Dicke model of 5 + 50 qubits

Qubits with Pauli matrices X, Y, Z form groups of N = 5 and 50, and Σₛ sums over group s. They couple to an untruncated mode through q = a + a† and yₛ = ΣₛXᵢ/√Nₛ. In units of a's quantum,
H = a†a + 0.25Σ₁Zᵢ + 0.75Σ₂Zᵢ + 0.2qy₁ + 0.6qy₂.
Enclose the ground energy E over all spin sectors, and ⟨q²⟩.

Bounds are rounded outwards (lower ones down, upper ones up), and product states' energies are rounded up. Gaps come from the printed numbers.

With |A|² = A†A, a†a = |a − a†|²/4 + q²/4 − 1/2, so the commuting coordinates x = (q, y₁, y₂) have the potential xᵀKx/4, with K = [1, 0.4, 1.2; 0.4, 0, 0; 1.2, 0, 0]. The qubits' splittings are Δ = 0.5, 1.5. If each group were an oscillator (Holstein–Primakoff), the squared frequencies would be the eigenvalues of diag(1, 0.5, 1.5)(K + diag(0, 0.5, 1.5)), so z³ − 3.5z² + 0.8225z + 0.1575 = 0 and z ≈ −0.124, 0.394, 3.23. A negative root means that ⟨X⟩ = 0 is unstable at large N, so there is no estimate. A product state with ⟨X⟩ = 0.867, 0.483, and each mode in its best Gaussian state, gives E ≤ −39.397. Ritz's method on 2976 permutation-symmetric states about ⟨X⟩ = 0 gives E ≤ −39.547, a gain of C ≈ 0.150.

From below, subtract |A|²/4 for one operator A on each mode and each qubit, as if the ground state were a Gaussian in x.
For a: A = (a − a†) + 0.728q + 0.647y₁ + 0.651y₂. Its commutator leaves (0.728 − 1)/2 = −0.136.
For a qubit of group 1: A = −icY + 1.001(X − y₁/√5) + (0.194q + 0.695y₁ − 0.094y₂)/√5. Its own X has the weight 1.001 + (0.695 − 1.001)/5 = 0.9398, so c = 0.5/0.9398 ≈ 0.53203 makes the commutator supply 0.25Z. In the sum over the group, Σ(X − y/√N)² = N − y² and its cross terms cancel, so the group costs 5(c² + 1.001²)/4 ≤ 1.607.
For a qubit of group 2: A = −icY + 1.31(X − y₂/√50) + (0.657q − 0.314y₁ + 1.132y₂)/√50. Its own X has the weight 1.31 + (1.132 − 1.31)/50 = 1.30644, so c = 1.5/1.30644 ≈ 1.14816, and the cost is 50(c² + 1.31²)/4 ≤ 37.93.
Let W's rows be the linear forms in x that end each A. What is left of K is
K + diag(0, 1.001², 1.31²) − WᵀW = [0.000731, 0.000452, 0.000584; 0.000452, 0.001771, −0.000419; 0.000584, −0.000419, 0.002039].
That is positive semidefinite, with the nonzero pivots 7.3e-4, 0.0015, 0.0012, so E ≥ −0.136 − 1.607 − 37.93 = −39.673.

With more digits, and with parts of W left out:
restriction | lower bound | gap/C | time
no x in the mode's A (adiabatic) | −39.898 | 2.3 | 20 ms
W diagonal | −40.695 | 7.7 | 20 ms
no q in the qubits' A | −39.908 | 2.4 | 20 ms
no y in the mode's A | −39.887 | 2.3 | 10 ms
no restriction | −39.668 | 0.81 | 10 ms

Re-optimized squares give H + 0.05q² ≥ −39.023 and H − 0.01q² ≥ −39.941. Subtracting E ≤ −39.547 and dividing shows 10.48 ≤ ⟨q²⟩ ≤ 39.4 in the ground state, where a's vacuum has 1.

With one thing changed, and C taken afresh in each row:
change | product state's ⟨X⟩ | its energy | oscillator estimate | E | gap/C
mode–qubit couplings × 0.25 | 0, 0 | −38.7500000 | −38.7609333 | [−38.7609305, −38.7609285] | 1.8e-4
× 0.5 | 0, 0 | −38.750000 | −38.797603 | [−38.797520, −38.797487] | 6.9e-4
× 0.75 | 0, 0 | −38.75000 | −38.88187 | [−38.88064, −38.88005] | 0.0045
× 1.5 | 0.99, 0.91 | −57.395 | unstable | [−57.573, −57.427] | 4.6
× 2 | 0.997, 0.972 | −92.437 | unstable | [−92.554, −92.448] | 9.6
each N × 4 | 0.867, 0.483 | −157.589 | unstable | [−157.859, −157.734] | 0.86
each N × 20 | 0.867, 0.483 | −787.945 | unstable | [−788.215, −788.090] | 0.86